Raising a lower bound for paired electrons, a few operators at a time: one C–H σ bond and one C–Se σ bond of methaneselenol with its C–Se–H6 angle at 85°

Methaneselenol (CH₄Se, SMILES C[SeH]), with its C–Se–H6 angle set to 85°. Bond lengths in Å: C–Se 1.96; C–H4 1.09. We keep 4 electrons in 4 delocalized RHF/def2-SVP orbitals, named by their main parts, and freeze the other 40. Filled in the mean field: 1 = σ(C–H4) + σ(C–Se), 2 = σ(C–H4) − σ(C–Se). Empty: 3 = σ*(C–Se), 4 = σ*(C–H4).

We keep only the states in which every orbital is empty or holds a pair (seniority zero), so that each orbital is a pseudospin. Let b_p remove the pair from orbital p, and n_p = b_p†b_p. Operators on different orbitals commute, b_p b_p = 0 and b_p b_p† = 1 − n_p. Then H = Σ ε_p n_p + Σ_(p<q) [V_pq n_p n_q + K_pq (b_p†b_q + b_q†b_p)], where ε is the energy of a pair, V the repulsion of two pairs and K the exchange integral. It is defined by these rounded values, in millihartree, and any others are zero.
ε1 = −3783, ε2 = −3251, ε3 = −2118, ε4 = −1860
V12 = 1684, V13 = 1599, V14 = 2013, V23 = 1550, V24 = 1697, V34 = 1482
K12 = 117, K13 = 58, K14 = 97, K23 = 82, K24 = 70, K34 = 19

E₀ is the lowest energy of this H for 2 pairs. Leaving out states can only raise the energy, so a lower bound for this H is not one for the whole active space. ⟨H⟩ is linear in the moments, the expectation values of normal-ordered products. As H is real, we can take the state to be real, so that a product and its adjoint have the same moment. Minimizing ⟨H⟩ over all values of the moments that meet a chosen set of necessary conditions is a semidefinite program, and gives a lower bound (the moment or sum-of-squares hierarchy, or bootstrap).

The conditions that we impose are:
- Products of occupations have the moments of some probability distribution over determinants with 2 pairs. Any other moment has the box bounds ±0.5.
- The square O†O has ⟨O†O⟩ ≥ 0 for every real combination O of the operators in a chosen basis, so that their moment matrix ⟨A†B⟩ is positive semidefinite. The basis can hold products of b, b† and n on up to two orbitals. The matrix has a block for each change in the number of pairs: b (with nb), b† (with nb†), b†b (with 1, n and nn), bb and b†b†. A moment enters the program when it first appears in H or in a condition, so a larger basis can bring new unknowns. So we test a candidate on the known part of its matrix, leaving out the operators whose products with it are new moments.

This H is small enough to diagonalize, so we do that first. To make a trial state, we take the main kets of the exact lowest state, and optimize and round their amplitudes. This trial state, which we don't normalize, gives an upper bound. Its kets list the orbitals that hold a pair.
ψ = 200|1 2⟩ − 15|1 3⟩ − 9|2 4⟩ − 7|1 4⟩ − 6|2 3⟩
Its energy is U ≈ −5364.918, and its correlation energy, counted from its first ket, is 14.9. The orbitals hold 1.99, 1.99, 0.01 and 0.01 electrons. By the gap we mean U minus the lower bound, and by a gain or loss a rise or fall of the lower bound. We also use E₀ to judge our progress and decide when to stop.

We start with these operators in the basis:
Block b†: b1†, b2†, b3†, b4†
The bound is then −5378.50.

At each step we look for single operators or small groups that would rule out the current minimizer, and shortlist them, mainly by cheap estimates that use ψ. We try each candidate by solving again, and keep the one that raises the bound most per operator. Those that we show or work through are picked afterwards: the winner, and a sample that favours large gains and violations. Choices are made before rounding, and ties or very near ties are broken arbitrarily. Gains, losses and computed bounds follow from the rounded gaps, so a very small gain or loss shows as zero. Moments, matrix entries, weights and other diagnostics are each rounded from unrounded values, so they can disagree in the last digits, or show as zero when small. Numbers are computed in floating point unless they are called proved. Proved bounds are rounded outwards, and the windows between them come from the printed numbers, as do percentages. By the minimizer we mean the optimal moments, taken near their analytic centre if they aren't unique.

The dual solution is a certificate: it writes ⟨H⟩ as the bound plus nonnegative terms, such as weighted squares. A term's slack is its value in ψ, so the slacks add up to the gap and show where the bound, or ψ, falls short. In a tight certificate, an operator's square can therefore have a large weight only if the operator nearly annihilates ψ. A certificate's split into squares isn't unique, so squares that we quote in different places can come from different splits.

Step 1. The gap is 13.58. We try 22 candidates, and show 8.
Terms with most slack, taking at most one from each block: 21(0.5 + ⟨b3†b4⟩) has 10.8.
(a) The minimizer has ⟨b3†b4⟩ = −0.5 (0.00 in ψ; coefficient 38 in ⟨H⟩, counting every term with this moment), ⟨n3⟩ = 0.01 and ⟨n3n4⟩ = 0. For O = b4†b3 + 0.4,
⟨O†O⟩ = [⟨n3⟩ − ⟨n3n4⟩] + 0.16 + 0.8⟨b3†b4⟩ = 0.01 + 0.16 − 0.40 = −0.23, against 0.17 in ψ.
Adding the constant and b4†b3 would constrain ⟨b3†b4⟩, whose box-bound term has slack 10.8. They gain 8.27.
(b) The minimizer has ⟨n4⟩ = 0. For O = n4b3† + 0.4 b4†,
⟨O†O⟩ = [⟨n4⟩ − ⟨n3n4⟩] + 0.16[1 − ⟨n4⟩] + 0.8⟨b3†b4⟩ = 0.00 + 0.16 − 0.40 = −0.24, against 0.17 in ψ.
Adding n4b3† would bring in the new moments ⟨n4b1†b3⟩ and ⟨n4b2†b3⟩, and constrain ⟨b3†b4⟩, whose box-bound term has slack 10.8. It gains 10.42.
(c) For O = b3 + b4,
⟨O†O⟩ = ⟨n3⟩ + ⟨n4⟩ + 2⟨b3†b4⟩ = 0.01 + 0.00 − 1.00 = −0.99, against 0.02 in ψ.
Adding b3 and b4 would constrain ⟨b3†b4⟩, whose box-bound term has slack 10.8. They gain 10.70.
Gains from other candidates: the constant, n3 and b3†b4 → 10.70; the constant, b3†b4 and b4†b3 → 10.43; n3 and b3†b4 → 10.70; n3b4† → 8.29; n3b4† and n4b3† → 10.70.
We keep n4b3†. The new certificate has n4b3† in the square of n4b3† + 0.03 b4†, with weight 407, and its cross terms with n4b3† supply 21 of the coefficient 38 of ⟨b3†b4⟩ in ⟨H⟩.

If a square averages to −v at the minimizer, forcing it up to zero should raise the bound by about kv²/2, where k is its stiffness. A new operator often gains more than that, since it allows other squares too. One extra solve gives the stiffness of every square: 1/k = gᵀ(∇²Φ)⁻¹g, where g is the gradient of that average with respect to the independent moments, and Φ = −μ Σ log det is the interior-point solver's barrier, summed over the blocks and scalar inequalities, at the central path's point with μ = gap/200. These estimates can be a poor guide, so we leave them out at steps where box bounds account for much of the gap, and out of a step's table, or its set of worked examples, if that has an estimate far above the gap.

Step 2. The gap is 3.16. We try 22 candidates, and show 10.
Terms with most slack: the square of b2† + 0.98 n4b3† + 0.91 b1† + 0.14 b4† + … with weight 270 has 2.4.
The minimizer has ⟨n4⟩ = 0.0007 (0.0032 in ψ), ⟨b1†b4⟩ = −0.058 (−0.045 in ψ; coefficient 194 in ⟨H⟩) and ⟨n1⟩ = 1.00. For O = b4 + 0.06 b1,
⟨O†O⟩ = ⟨n4⟩ + 0.0036⟨n1⟩ + 0.12⟨b1†b4⟩ = 0.0007 + 0.0036 − 0.0070 = −0.0027, against 0.0015 in ψ.
Adding b1 and b4 would give the enlarged matrix the lowest eigenvalue −0.0026, whose eigenvector's square has stiffness 120000, which suggests a gain of 0.41. They gain 0.30.
Other candidates:
add | lowest eigenvector of the enlarged matrix | eigenvalue −v | eigenvector's square in ψ | k | kv²/2 | gain
1, b2†b4 | b2†b4 + 0.06 | −0.0033 | 0.00054 | 150000 | 0.82 | 0.72
b1†b3, b4†b1, n4 | n4 − 0.2 b1†b3 + 0.06 b4†b1 | −0.0030 | 0.0014 | 180000 | 0.81 | 0.75
b2†b4, b3†b4 | 0.8 b2†b4 − 0.6 b3†b4 | −0.0012 | 0.0020 | 560000 | 0.40 | 0.28
n3, b3†b4 | 0.8 b3†b4 + 0.6 n3 | −0.020 | 0.0083 | 930 | 0.19 | 0.28
b4†b1, n4 | n4 + 0.06 b4†b1 | −0.0026 | 0.0014 | 120000 | 0.41 | 0.30
b1, b2, b4 | b4 + 0.06 b1 + 0.06 b2 | −0.0059 | 0.00071 | 67000 | 1.2 | 0.99
n4b2† | 0.8 n4b2† + 0.5 b2† + 0.08 b4† + 0.04 b3† + … | −0.0054 | 0.0011 | 57000 | 0.83 | 0.72
n3b4† | 0.8 n4b3† + 0.6 n3b4† + … | −0.021 | 0.0091 | 860 | 0.19 | 0.28
b2b4, b3b4 | 0.8 b3b4 − 0.6 b2b4 | −0.0012 | 0.00078 | 570000 | 0.41 | 0.28
We keep n4b2†. To see why n4b2† and b4† go together, note that n4b2†|1 4⟩ = b4†|1 2⟩. These kets have amplitudes −7 and 200 in ψ, so they cancel in n4b2† + 0.035 b4†. Its square averages to 0.000008 in ψ, against 0.0012 for n4b2† alone. The new certificate has n4b2† in the square of n4b2† − 0.44 b2† + 0.07 n4b3† + 0.03 b4† + …, with weight 2371, and its cross terms with n4b2† supply 125 of the coefficient 140 of ⟨b2†b4⟩ in ⟨H⟩.

Step 3. The gap is 2.437. We try 22 candidates.
As a check, we then solve for each operator not yet in block b†, with these gains: n1b2† → 0.074; n2b1† → 0.074; n1b3† → 0.000; n3b1† → 0.000; n1b4† → 0.015; n4b1† → 0.018; n2b3† → 0.008; n3b2† → 0.008; n2b4† → 0.014; n3b4† → 0.338.
The best of these is also the best of our candidates. We keep n3b4†.

Step 4. The gap is 2.099. We try 22 candidates, and show 8.
Terms with most slack: the square of n4b3† + 0.68 b1† + 0.55 n4b2† + 0.07 b4† + … with weight 347 has 1.6.
The minimizer has ⟨n3⟩ = 0.010 (0.006 in ψ) and ⟨b2†b4⟩ = −0.047 (−0.035 in ψ; coefficient 140 in ⟨H⟩). For A = b2†b3† and B = b3†b4†,
⟨A†A⟩ = 1 − ⟨n2⟩ − ⟨n3⟩ + ⟨n2n3⟩ = 0
⟨A†B⟩ = ⟨b2†b4⟩ − ⟨n3b2†b4⟩ = −0.047, ⟨B†B⟩ = 1 − ⟨n3⟩ − ⟨n4⟩ + ⟨n3n4⟩ = 0.99
So O = A + 0.05B has ⟨O†O⟩ = −0.0022, against 0.00022 in ψ.
Adding b2†b3† and b3†b4† would give eigenvalue −0.0022 and stiffness 290000, so we expect 0.70. They gain 0.595.
Other candidates:
add | eigenvector | −v | in ψ | k | kv²/2 | gain
b3†b2, b3†b4 | b3†b4 + 0.05 b3†b2 | −0.0022 | 0.0022 | 280000 | 0.68 | 0.595
b4†b1, n4, n3n4 | 0.9 n4 − 0.4 n3n4 + 0.05 b4†b1 | −0.0023 | 0.0012 | 300000 | 0.79 | 1.001
b1, b4, n3b4 | 0.9 b4 − 0.4 n3b4 + 0.05 b1 | −0.0023 | 0.0012 | 300000 | 0.79 | 0.999
n4b1, n4b2 | 0.7 n4b2 − 0.7 n4b1 | −0.0028 | 0.00005 | 510000 | 2.0 | 1.723
n3b1† | 0.8 b1† − 0.5 n3b1† + 0.05 b4† + … | −0.0022 | 0.00015 | 570000 | 1.4 | 1.233
n3b1†, n4b1† | 0.6 n4b1† + 0.6 b1† − 0.5 n3b1† + 0.07 b4† + … | −0.0041 | 0.00033 | 79000 | 0.66 | 1.721
b1b4, b2b4 | 0.7 b2b4 − 0.7 b1b4 | −0.0028 | 0.00005 | 510000 | 2.0 | 1.723
We keep n3b1†.

Step 5. The gap is 0.866. We try 22 candidates, and show 10.
(a) The minimizer has ⟨n2n3⟩ = 0 (0.0009 in ψ), ⟨n3b1†b2⟩ = 0.0029 (0.0022 in ψ; coefficient 0 in ⟨H⟩) and ⟨n1n3⟩ = 0.005. For O = b2b3 − 0.4 b1b3,
⟨O†O⟩ = ⟨n2n3⟩ + 0.16⟨n1n3⟩ − 0.8⟨n3b1†b2⟩ = 0.00000 + 0.00080 − 0.00232 = −0.00152, against 0 in ψ.
Adding b1b3 and b2b3 would give eigenvalue −0.0013 and stiffness 1700000, so we expect 1.4, except that a gain can't exceed the gap. They gain 0.488.
(b) The minimizer has ⟨b3†b4⟩ = −0.004 (0.004 in ψ; coefficient 38 in ⟨H⟩). For A = b3†b4, B = n3 and C = b3†b2,
⟨A†A⟩ = ⟨n4⟩ − ⟨n3n4⟩ = 0.002
⟨A†B⟩ = ⟨b3†b4⟩ = −0.0035, ⟨B†B⟩ = ⟨n3⟩ = 0.007
⟨A†C⟩ = ⟨b2†b4⟩ − ⟨n3b2†b4⟩ = −0.039, ⟨B†C⟩ = ⟨b2†b3⟩ = −0.073, ⟨C†C⟩ = ⟨n2⟩ − ⟨n2n3⟩ = 0.99
So O = A + 0.9B + 0.1C has ⟨O†O⟩ = −0.010, against 0.0052 in ψ.
Adding b3†b2, n3 and b3†b4 would give eigenvalue −0.0052 and stiffness 81000, so we expect 1.1, except that a gain can't exceed the gap. They gain 0.123.
(c) The minimizer has ⟨b1†b2⟩ = 0.0048 (0.0038 in ψ; coefficient 234 in ⟨H⟩) and ⟨n1n4⟩ = 0 (0.0012 in ψ). For A = b1†, B = n1b2† and C = n4b2†,
⟨A†A⟩ = 1 − ⟨n1⟩ = 0.0038
⟨A†B⟩ = ⟨b1†b2⟩ = 0.0048, ⟨B†B⟩ = ⟨n1⟩ − ⟨n1n2⟩ = 0.0054
⟨A†C⟩ = ⟨n4b1†b2⟩ = 0.0019, ⟨B†C⟩ = ⟨n1n4⟩ − ⟨n1n2n4⟩ = 0, ⟨C†C⟩ = ⟨n4⟩ − ⟨n2n4⟩ = 0.0016
So O = A − 0.7B − 0.7C has ⟨O†O⟩ = −0.0022, against 0.00052 in ψ.
Adding n1b2† would bring in 4 new moments, and give eigenvalue −0.0012 and stiffness 1100000, so we expect 0.79. It gains 0.492.
Gains from other candidates: b4†b2, b4†b3 and n4 → 0.147; n4b1 and n4b2 → 0.491; n2b1† → 0.488; n4b1† → 0.488; n3b2† → 0.492; b1†b4† and b2†b4† → 0.488; b2†b3† and b3†b4† → 0.492.
We keep n1b2†. The new certificate has n1b2† in the square of n1b2† − 0.97 b2† + 0.74 n4b2† − 0.6 b1† + …, with weight 1325.

In tables, O combines the new operators, and perhaps some already in the basis, so that its square has a negative average at the minimizer.

Step 6. The gap is 0.374. We try 22 candidates, and show 7.
The minimizer has ⟨b3†b4⟩ = −0.005 (0.004 in ψ; coefficient 38 in ⟨H⟩). For A = n3, B = b3†b4 and C = b3†b2,
⟨A†A⟩ = ⟨n3⟩ = 0.007
⟨A†B⟩ = ⟨b3†b4⟩ = −0.0049, ⟨B†B⟩ = ⟨n4⟩ − ⟨n3n4⟩ = 0.004
⟨A†C⟩ = ⟨b2†b3⟩ = −0.074, ⟨B†C⟩ = ⟨b2†b4⟩ − ⟨n3b2†b4⟩ = −0.037, ⟨C†C⟩ = ⟨n2⟩ − ⟨n2n3⟩ = 0.99
So O = A + 0.9B + 0.1C has ⟨O†O⟩ = −0.010, against 0.0050 in ψ.
Adding b3†b2, n3 and b3†b4 gains 0.150.
Other candidates:
add | O | ⟨O†O⟩ | in ψ | gain
b4†b2, b4†b3, n4 | b4†b3 + 0.9 n4 + 0.1 b4†b2 | −0.011 | 0.0050 | 0.150
b1, b3, b4 | b4 + 0.7 b3 + 0.07 b1 | −0.0049 | 0.0076 | 0.089
b2, b3, b4 | b3 + 0.9 b4 + 0.1 b2 | −0.011 | 0.0050 | 0.150
b3, b4, n1b2 | b3 + 0.9 b4 + 0.1 n1b2 | −0.011 | 0.0050 | 0.151
n4b1, n4b2, n4b3 | n4b3 − 0.8 n4b1 + 0.6 n4b2 | −0.00026 | 0.000001 | 0.008
b1b4, b2b4, b3b4 | b3b4 − 0.8 b1b4 + 0.6 b2b4 | −0.00026 | 0.000001 | 0.008
We keep b3, b4 and n1b2. Note that b3|1 3⟩ = n1b2|1 2⟩. These kets have amplitudes −15 and 200 in ψ, so they cancel in b3 + 0.075 n1b2. Its square averages to 0.00089 in ψ, against 0.0065 for b3 alone. The new certificate has n1b2 in the square of b3 + 0.68 b4 + 0.1 n1b2, with weight 19.

Step 7. The gap is 0.223. We try 22 candidates, and show 5.
Slack in each block or other part of the certificate, leaving out any that rounds to zero: b 0.068, b† 0.155.
Terms with most slack: the square of n4b2† + 0.74 n3b1† + 0.63 b1† + 0.27 b2† + … with weight 502 has 0.13; the square of b3 + 0.68 b4 + 0.1 n1b2 with weight 19 has 0.07.
(a) The minimizer has ⟨n1n3b2†b4⟩ = −0.00032 (0.00000 in ψ; coefficient 0 in ⟨H⟩), ⟨n1n3⟩ = 0.00538, ⟨n1n4⟩ = 0.0013, ⟨n2n3⟩ = 0.001075 and ⟨n3b1†b2⟩ = 0.002395. For O = n3b2 − 0.4 n3b1 + 0.2 n1b4,
⟨O†O⟩ = ⟨n2n3⟩ + 0.16⟨n1n3⟩ + 0.04⟨n1n4⟩ − 0.8⟨n3b1†b2⟩ + 0.4⟨n1n3b2†b4⟩ = 0.001075 + 0.000861 + 0.000052 − 0.001916 − 0.000128 = −0.000056, against 0.000049 in ψ.
Adding n1b4, n3b1 and n3b2 would bring in the new moment ⟨n1b3†b4⟩. They gain 0.023, and separately they gain 0.001, 0.000 and 0.000.
(b) The minimizer has ⟨b3†b4⟩ = 0.0012 (0.0039 in ψ; coefficient 38 in ⟨H⟩), ⟨n1⟩ = 1.00, ⟨n3⟩ = 0.0065, ⟨n4⟩ = 0.0036, ⟨n1n2⟩ = 0.99, ⟨b1†b3⟩ = −0.032, ⟨b1†b4⟩ = −0.048, ⟨n1b2†b3⟩ = −0.073 and ⟨n1b2†b4⟩ = −0.037. For O = b3 + b4 + 0.1 b1 + 0.1 n1b2,
⟨O†O⟩ = ⟨n3⟩ + ⟨n4⟩ + 0.01⟨n1⟩ + 0.01⟨n1n2⟩ + 2⟨b3†b4⟩ + 0.2⟨b1†b3⟩ + 0.2⟨n1b2†b3⟩ + 0.2⟨b1†b4⟩ + 0.2⟨n1b2†b4⟩ = 0.0300 (diagonal) − 0.0356 (cross terms) = −0.0056, against 0.00079 in ψ.
Adding b1 gains 0.090.
Gains from other candidates: n1b3, n4b1 and n4b2 → 0.022; n1b4 and n3b2 → 0.012; n1b4† and n2b4† → 0.023.
We keep b1. Note that b4|2 4⟩ = b1|1 2⟩. These kets have amplitudes −9 and 200 in ψ, so they cancel in b4 + 0.045 b1. Its square averages to 0.0012 in ψ, against 0.0032 for b4 alone. The new certificate has b1 in the square of b4 + 0.5 b3 + 0.07 n1b2 + 0.06 b1, with weight 234, and its cross terms with b1 supply 30 of the coefficient 194 of ⟨b1†b4⟩ in ⟨H⟩.

With 9 operators added, the bound is −5365.051 and the gap is 0.133. We stop here, because little is left to gain in this way.

Gains from completing one block: b†b → 0.032; b → 0.032; b† → 0.032; bb → 0.032; b†b† → 0.000.
Putting every allowed operator into the basis would leave a gap of 0.101.

To see which of the first 6 choices still matter, we take each out of the final basis in turn:
operators | gain when added | loss if removed now
n4b3† | 10.42 | 0.000
n4b2† | 0.72 | 0.330
n3b4† | 0.338 | 0.004
n3b1† | 1.233 | 0.004
n1b2† | 0.492 | 0.676
b3, b4, n1b2 | 0.151 | 0.241

For a proof in whole numbers, we take the conditions that we chose, and leave out operators or split blocks wherever that loses little. We then search for whole numbers near their sum-of-squares certificate for 20⟨H⟩, by lattice reduction and simulated annealing. Each Gram matrix Z below is given by its lower triangle. It is positive semidefinite, since in Gaussian elimination every pivot is positive, and so Σ Z_AB ⟨A†B⟩ ≥ 0.

b4: 8130
b3: 265 84
b1: 387 18 19
n1b2: 308 15 15 12
Pivots: 8130, 75, 0.19, 0.004

b1†: 30676
b2†: 16546 21305
n1b2†: −14206 −6189 12111
n4b2†: 0 −4026 4056 5212
b3†: 1142 1640 −15 0 156
b4†: 1553 1203 −308 197 115 115
Pivots: 30676, 12380, 5357, 63, 0.08, 0.03

Single squares, with |O|² = O†O: 11|n3b1†|²
Subtract the averages of all these from 20⟨H⟩. For example, these coefficients of 20⟨H⟩ split as follows:
⟨b1†b2⟩: 4680 = 4680 (b†)
⟨b1†b3⟩: 2320 = 36 (b) + 2284 (b†)
⟨b1†b4⟩: 3880 = 774 (b) + 3106 (b†)
⟨b2†b3⟩: 3280 = 3280 (b†)
⟨b2†b4⟩: 2800 = 2800 (b†)
⟨b3†b4⟩: 760 = 530 (b) + 230 (b†)
The part of the remainder that has only occupations is −52252 − 44736⟨n1⟩ − 43715⟨n2⟩ − 42299⟨n3⟩ − 42375⟨n4⟩ + 33401⟨n1n2⟩ + 31991⟨n1n3⟩ + 32148⟨n1n4⟩ + 31000⟨n2n3⟩ + 31100⟨n2n4⟩ + 29640⟨n3n4⟩ + 8112⟨n1n2n4⟩.
Its values on determinants are −107302 on n1n2, −107296 on n1n3, −107286 on n3n4, −107266 on n2n3, −107242 on n2n4 and −107215 on n1n4.
Every other moment cancels.
So E₀ ≥ −107302/20. The computed bound was −5365.051, so this shorter proof gives up 0.049.

With the trial state, we have proved −5365.100 ≤ E₀ ≤ −5364.917, a window of 0.183, or 1.2% of ψ's correlation energy. Our earlier diagonalization gave E₀ ≈ −5365.019, so the lower bound is off by 0.081 and the upper by 0.102.